Local energies for the transverse-field Ising model on a graph of five sites and five bonds

The bonds ⟨ij⟩ are 1–2, 2–3, 2–4, 2–5, 4–5. With Pauli matrices, H = Σ J ZᵢZⱼ − Σ h Xᵢ. Enclose the lowest eigenvalue E₀ for
  (a) J = 1; h = 1
  (b) J = −1; h = 2 on site 2 and 1 elsewhere
  (c) J = −2 on 2–4, 2–5 and −1 elsewhere; h = 1 on site 2 and 2 elsewhere

Bounds are rounded outwards (lower ones down, upper ones up). Percentages come from the rounded numbers as printed.

(a) No off-diagonal element is positive, so by Perron–Frobenius some ground state is nonnegative and has every symmetry. Up to the site permutations (1 3) and (4 5), and flipping all spins, the amplitudes (with their weights) are ψ₁ on ↑↑↑↑↑ (2), ψ₂ on ↓↑↑↑↑ (4), ψ₃ on ↑↓↑↑↑ (2), ψ₄ on ↑↑↑↓↑ (4), ψ₅ on ↓↓↑↑↑ (4), ψ₆ on ↓↑↓↑↑ (2), ψ₇ on ↓↑↑↓↑ (8), ψ₈ on ↑↓↑↓↑ (4), ψ₉ on ↑↑↑↓↓ (2). The weight w counts the configurations that share an amplitude. H is symmetric for the squared norm Σ wψ², and ⟨H⟩ = Σ wψ(Hψ)/Σ wψ². On the amplitudes, H acts as
  (Hψ)₁ = 5ψ₁ − 2ψ₂ − ψ₃ − 2ψ₄
  (Hψ)₂ = −ψ₁ + 3ψ₂ − ψ₅ − ψ₆ − 2ψ₇
  (Hψ)₃ = −ψ₁ − 3ψ₃ − 2ψ₅ − 2ψ₈
  (Hψ)₄ = −ψ₁ + ψ₄ − 2ψ₇ − ψ₈ − ψ₉
  (Hψ)₅ = −ψ₂ − ψ₃ − ψ₅ − 2ψ₇ − ψ₉
  (Hψ)₆ = −2ψ₂ + ψ₆ − 2ψ₈ − ψ₉
  (Hψ)₇ = −ψ₂ − ψ₄ − ψ₅ − 2ψ₇ − ψ₈
  (Hψ)₈ = −ψ₃ − ψ₄ − ψ₆ − 2ψ₇ − 3ψ₈
  (Hψ)₉ = −2ψ₄ − 2ψ₅ − ψ₆ + ψ₉
The row sums are 0, −2, −8, −4, −6, −4, −6, −8, −4, so E₀ ≥ −8 (Gershgorin).

For any positive ψ, the lowest level is a weighted average of the entry-by-entry ratios Hψ/ψ, as the overlap of ψ with that nonnegative ground state shows. So the least ratio is a lower bound (Barta), while ⟨H⟩ is an upper bound. ψ = (1, 1, 4, 2, 2, 2, 2, 4, 2) gives Hψ = (−5, −6, −25, −9, −13, −10, −13, −24, −8), with ratios −5, −6, −6.25, −4.5, −6.5, −5, −6.5, −6, −4. The least gives E₀ ≥ −13/2 = −6.5, and ⟨H⟩ = (−10 − 24 − 200 − 72 − 104 − 40 − 208 − 384 − 32)/(2 + 4 + 32 + 16 + 16 + 8 + 32 + 64 + 8) = −537/91 ≤ −5.9010.

ψ = (4, 5, 20, 7, 10, 8, 10, 18, 6) gives Hψ = (−24, −27, −120, −41, −61, −44, −60, −109, −36), with ratios of about −6, −5.4, −6, −5.86, −6.1, −5.5, −6, −6.06, −6. The least gives E₀ ≥ −61/10 = −6.1, and ⟨H⟩ = (−192 − 540 − 4800 − 1148 − 2440 − 704 − 4800 − 7848 − 432)/(32 + 100 + 800 + 196 + 400 + 128 + 800 + 1296 + 72) = −2863/478 ≤ −5.9895.

Hence −6.1 ≤ E₀ ≤ −5.9895, a gap of 3.7% of the trial energy's depth below the best unsymmetrized configuration (at −3). Numerically (uncertified) E₀ ≈ −5.9926, so the lower bound has 97% of the slack.

(b) Now
  (Hψ)₁ = −5ψ₁ − 2ψ₂ − 2ψ₃ − 2ψ₄
  (Hψ)₂ = −ψ₁ − 3ψ₂ − 2ψ₅ − ψ₆ − 2ψ₇
  (Hψ)₃ = −2ψ₁ + 3ψ₃ − 2ψ₅ − 2ψ₈
  (Hψ)₄ = −ψ₁ − ψ₄ − 2ψ₇ − 2ψ₈ − ψ₉
  (Hψ)₅ = −2ψ₂ − ψ₃ + ψ₅ − 2ψ₇ − ψ₉
  (Hψ)₆ = −2ψ₂ − ψ₆ − 2ψ₈ − 2ψ₉
  (Hψ)₇ = −ψ₂ − ψ₄ − ψ₅ − ψ₇ − ψ₈
  (Hψ)₈ = −ψ₃ − 2ψ₄ − ψ₆ − 2ψ₇ + 3ψ₈
  (Hψ)₉ = −2ψ₄ − 2ψ₅ − 2ψ₆ − ψ₉
The row sums are −11, −9, −3, −7, −5, −7, −5, −3, −7, so E₀ ≥ −11.

ψ = (6, 4, 2, 3, 2, 3, 2, 2, 3) gives Hψ = (−48, −29, −14, −20, −15, −21, −13, −9, −19), with ratios of about −8, −7.25, −7, −6.67, −7.5, −7, −6.5, −4.5, −6.33. The least gives E₀ ≥ −8, and ⟨H⟩ = (−576 − 464 − 56 − 240 − 120 − 126 − 208 − 72 − 114)/(72 + 64 + 8 + 36 + 16 + 18 + 32 + 16 + 18) = −247/35 ≤ −7.0571.

ψ = (18, 10, 5, 6, 5, 6, 4, 3, 6) gives Hψ = (−132, −72, −37, −44, −34, −44, −28, −22, −40), with ratios of about −7.33, −7.2, −7.4, −7.33, −6.8, −7.33, −7, −7.33, −6.67. The least gives E₀ ≥ −37/5 = −7.4, and ⟨H⟩ = (−4752 − 2880 − 370 − 1056 − 680 − 528 − 896 − 264 − 480)/(648 + 400 + 50 + 144 + 100 + 72 + 128 + 36 + 72) = −5953/825 ≤ −7.2157.

Hence −7.4 ≤ E₀ ≤ −7.2157, a gap of 8.3% of the trial energy's depth below the best unsymmetrized configuration (at −5). Numerically E₀ ≈ −7.2243, so the lower bound has 95% of the slack.

(c) Now
  (Hψ)₁ = −7ψ₁ − 4ψ₂ − ψ₃ − 4ψ₄
  (Hψ)₂ = −2ψ₁ − 5ψ₂ − ψ₅ − 2ψ₆ − 4ψ₇
  (Hψ)₃ = −ψ₁ + 5ψ₃ − 4ψ₅ − 4ψ₈
  (Hψ)₄ = −2ψ₁ − ψ₄ − 4ψ₇ − ψ₈ − 2ψ₉
  (Hψ)₅ = −ψ₂ − 2ψ₃ + 3ψ₅ − 4ψ₇ − 2ψ₉
  (Hψ)₆ = −4ψ₂ − 3ψ₆ − 4ψ₈ − ψ₉
  (Hψ)₇ = −2ψ₂ − 2ψ₄ − 2ψ₅ − 2ψ₈
  (Hψ)₈ = −2ψ₃ − ψ₄ − 2ψ₆ − 4ψ₇ + 3ψ₈
  (Hψ)₉ = −4ψ₄ − 4ψ₅ − ψ₆ + ψ₉
The row sums are −16, −14, −4, −10, −6, −12, −8, −6, −8, so E₀ ≥ −16.

ψ = (6, 4, 2, 3, 2, 3, 2, 2, 2) gives Hψ = (−72, −48, −12, −29, −14, −35, −22, −15, −21), with ratios of about −12, −12, −6, −9.67, −7, −11.67, −11, −7.5, −10.5. The least gives E₀ ≥ −12, and ⟨H⟩ = (−864 − 768 − 48 − 348 − 112 − 210 − 352 − 120 − 84)/(72 + 64 + 8 + 36 + 16 + 18 + 32 + 16 + 8) = −1453/135 ≤ −10.7629.

ψ = (19, 13, 4, 7, 4, 9, 5, 4, 5) gives Hψ = (−217, −145, −31, −79, −39, −100, −56, −41, −48), with ratios of about −11.42, −11.15, −7.75, −11.29, −9.75, −11.11, −11.2, −10.25, −9.6. The least gives E₀ ≥ −217/19 ≥ −11.4211, and ⟨H⟩ = (−8246 − 7540 − 248 − 2212 − 624 − 1800 − 2240 − 656 − 480)/(722 + 676 + 32 + 196 + 64 + 162 + 200 + 64 + 50) ≤ −11.1015.

Hence −11.4211 ≤ E₀ ≤ −11.1015, a gap of 7.8% of the trial energy's depth below the best unsymmetrized configuration (at −7). Numerically E₀ ≈ −11.1375, so the lower bound has 89% of the slack.